Casimir inequalities for the spin-(5/2, 1, 1) Heisenberg diamond chain

Each cell n ∈ ℤ has spins aₙ, bₙ and cₙ of lengths 5/2, 1 and 1 (ħ = 1), and

H = Σₙ [4 (aₙ·bₙ + aₙ·cₙ + bₙ·aₙ₊₁ + cₙ·aₙ₊₁) + bₙ·cₙ].

Bound the ground-state energy per cell, e, in exact rationals by adding angular momenta.

Bounds are rounded outwards (lower ones down, upper ones up), but a fraction's decimal after ≈ is rounded to the nearest. The gap and percentages come from the printed bounds, and the one after “at most” is rounded up.

Averaged over n, let x = ⟨aₙ·bₙ + aₙ·cₙ + bₙ·aₙ₊₁ + cₙ·aₙ₊₁⟩/4 and y = ⟨bₙ·cₙ⟩, so that e = 16x + y. A block here is two groups of spins, with one coupling inside each and one between them. The pairs in a group of total length A add up to [A(A + 1) − Σs(s + 1)]/2, and groups of lengths A ≥ B have a scalar product in [−B(A + 1), AB]. A block's lowest level, averaged over its images under the lattice's symmetries, is a linear inequality on the means, and a linear program combines these.

Single bonds give x ≥ −7/2 and y ≥ −2, so e ≥ −56 − 2 = −58.

Blocks of three spins:
- b₁·(a₁ + a₂) ≥ −1×(5 + 1), so x ≥ −3 (the last optimum had −7/2).
- With b₁ + c₁ of length 0, 1 or 2, 4 a₁·(b₁ + c₁) + 7 b₁·c₁ is at least 0 − 14 = −14, −14 − 7 = −21 or −28 + 7 = −21, so 8x + 7y ≥ −21 (was −42).
Then e = (104/7)x + (1/7)(8x + 7y) ≥ −312/7 − 3 = −333/7 ≈ −47.5714. An optimal point is x = −3, y = 3/7.

Blocks of four spins:
- With b₁ + c₁ of length 0, 1 or 2, (a₁ + a₂)·(b₁ + c₁) + 3 b₁·c₁ is at least 0 − 6 = −6, −6 − 3 = −9 or −12 + 3 = −9, so 4x + 3y ≥ −9 (was −75/7).
Then e = (44/3)x + (1/3)(4x + 3y) ≥ −44 − 3 = −47. An optimal point is x = −3, y = 1. Such blocks of five or six gain nothing in x and y alone.

All two-group blocks of up to six among seven consecutive spins (ordered a₁, b₁, c₁, a₂, …), with 9 unknowns, stay at −47.

From above, take products of blocks in which two groups at full length are coupled to their least total spin. The projection theorem gives the moments, and a bond between blocks has their product. Periods of 1, 2 and 3 cells were searched.
- Single spins, repeated every cell: point a₁ up and b₁, c₁ down. Then x = −5/2 and y = 1, so e ≤ −39.
- Pairs: nothing lower was found.
- Up to five spins, repeated every two cells: couple a₂ + a₃ (spin 5) with b₂ + c₂ (spin 2) to total spin 3, pointing up, so that, for example, ⟨a₂·b₂⟩ = −3, ⟨aᶻ₂⟩ = 9/4 and ⟨bᶻ₂⟩ = −3/4; point b₁, c₁ down. Then x = (−4×9/4 − 4×3)/8 = −21/8 and y = 1, so e ≤ −41.

Numerically, locally translation-invariant density matrices on 6 spins certify e ≥ −47.00001 (1 s for the best cluster tried), and a matrix-product state of bond dimension 32 certifies e ≤ −45.520 (1 s). The gap between the rational bounds −47 and −41 is 6.00, about 13% of |e| ≈ 45.520. By the numerical bounds, the rational lower bound's own error is at most 25% of that gap.

The matrix-product state has x = −2.9075 and y = 1.0000 (uncertified). Its excess over −47, which includes its own error, is the sum of each inequality's slack times its multiplier:

inequality | slack | multiplier | product
x ≥ −3 | 0.0925 | 44/3 | 1.3567
4x + 3y ≥ −9 | 0.3700 | 1/3 | 0.1233

These products, from the rounded means, add up to 1.4800.

With coupling J on the y bonds, e = 16x + Jy. Other blocks then matter too:
- With b₁ + c₁ of length 0, 1 or 2, (a₁ + a₂)·(b₁ + c₁) + 6 b₁·c₁ is at least 0 − 12 = −12, −6 − 6 = −12 or −12 + 6 = −6, so 2x + 3y ≥ −6.

J | optimal x, y | e ≥
0 to 12 | −3, 1 | −48 + J
12 to 16 | −3/2, −1 | −24 − J